Exact dimer ground states of a spin-½ chain with one dimer and a lone spin per cell

Each cell n ∈ ℤ has spins aₙ, bₙ and cₙ of length ½ (ħ = 1), in that order. With Tₙ = aₙ + bₙ,

H = D + λV, D = Σₙ 0.5 Tₙ², V = Σₙ [bₙ·Tₙ₊₁ + 2 cₙ·Tₙ₊₁ + 2 aₙ₊₁·Tₙ].

Singlets on these dimers have energy 0. Bracket the range −λ₋ ≤ λ ≤ λ₊ in which no state is lower.

Bounds are rounded outwards (lower ones down, upper ones up), but values after ≈ are rounded to the nearest. Percentages come from the printed bounds.

If C is a spin, or a sum of spins, outside a dimer of total spin T, and has length at most ℓ, then −r T²/2 ≤ C·T ≤ ℓ T²/2, with r = 1 for ℓ = ½ and ℓ + 1 otherwise, the triplet being the worst case. H ≥ 0 as long as each dimer's term in D pays for its terms in λV.

For λ > 0, the terms of V, grouped by dimer, obey (bₙ₋₁ + cₙ₋₁ + aₙ₊₁)·Tₙ + (cₙ₋₁ + aₙ₊₁)·Tₙ ≥ −(5/2 + 2) Tₙ²/2, so λ₊ ≥ 2/9. H is also the sum of the translates of

0.5 T₂² + λ[b₁·T₂ + 2 c₁·T₂ + 2 a₃·T₂],

which on b₁…a₃ first turns negative at |λ| = 0.2336 for total spin 0, 0.2336 for 1 and 0.5403 for 2 (and no sooner for any other), so λ₊ ≥ 0.233.

Any state with ⟨λV⟩ < 0 wins once |λ| > ⟨D⟩/|⟨V⟩|. Trial states that gained little or nothing are left out. As a product state that repeats every two cells, couple c₁ + a₃ (spin 1) with b₂ to total spin ½, pointing up, so that, for example, ⟨c₁·b₂⟩ = −1/2, ⟨cᶻ₁⟩ = 1/3 and ⟨bᶻ₂⟩ = −1/6; likewise c₂ + a₄ with b₃, pointing down. Per cell this has ⟨D⟩ = 29/36 and ⟨V⟩ = −107/36, so λ₊ ≤ 29/107 ≈ 0.2710. The best state of a finite run, with singlets and unpolarized lone spins elsewhere, gives λ₊ ≤ 0.2649 on c₁…b₄ (total spin ½), 0.2611 on a₁…b₄ (½) and 0.2568 on c₁…b₅ (0). Matrix-product states of bond dimension χ give λ₊ ≤ 0.8835/3.4781 ≤ 0.2541 (χ = 4), 0.7993/3.2342 ≤ 0.2472 (χ = 8) and 0.7738/3.1379 ≤ 0.2466 (χ = 16). Sharing each term among its copies in a cluster, equally or optimally, gives these lower bounds on λ₊:

best cluster tried of each length | equal shares | optimized | short of 0.2466 by | time
a₁…b₂ | 0.195 | 0.1999 | 19% | 0.02 s
b₁…a₃ | 0.233 | 0.233 | 5.5% | 0.02 s
a₁…a₃ | 0.159 | 0.235 | 4.7% | 0.03 s
c₁…a₄ | 0.218 | 0.235 | 4.7% | 0.04 s
b₁…a₄ | 0.236 | 0.2371 | 3.9% | 0.07 s
a₁…a₄ | 0.187 | 0.2391 | 3.0% | 0.2 s
a₁…b₄ | 0.195 | 0.2392 | 3.0% | 0.8 s
b₁…a₅ | 0.2380 | 0.2409 | 2.3% | 3 s

So 0.2409 ≤ λ₊ ≤ 0.2466. The lower bound comes from the row b₁…a₅, and the upper from the state with χ = 16, by separate certificates that are not printed.

For λ < 0, the terms of −V, grouped by dimer, obey −(bₙ₋₁ + cₙ₋₁ + aₙ₊₁)·Tₙ − (cₙ₋₁ + aₙ₊₁)·Tₙ ≥ −(3/2 + 1) Tₙ²/2, so λ₋ ≥ 2/5.

As a product state that repeats every cell, point a₁, b₁, c₁ up. Per cell this has ⟨D⟩ = 1 and ⟨V⟩ = 5/2, so λ₋ ≤ 2/5. So λ₋ = 2/5 exactly.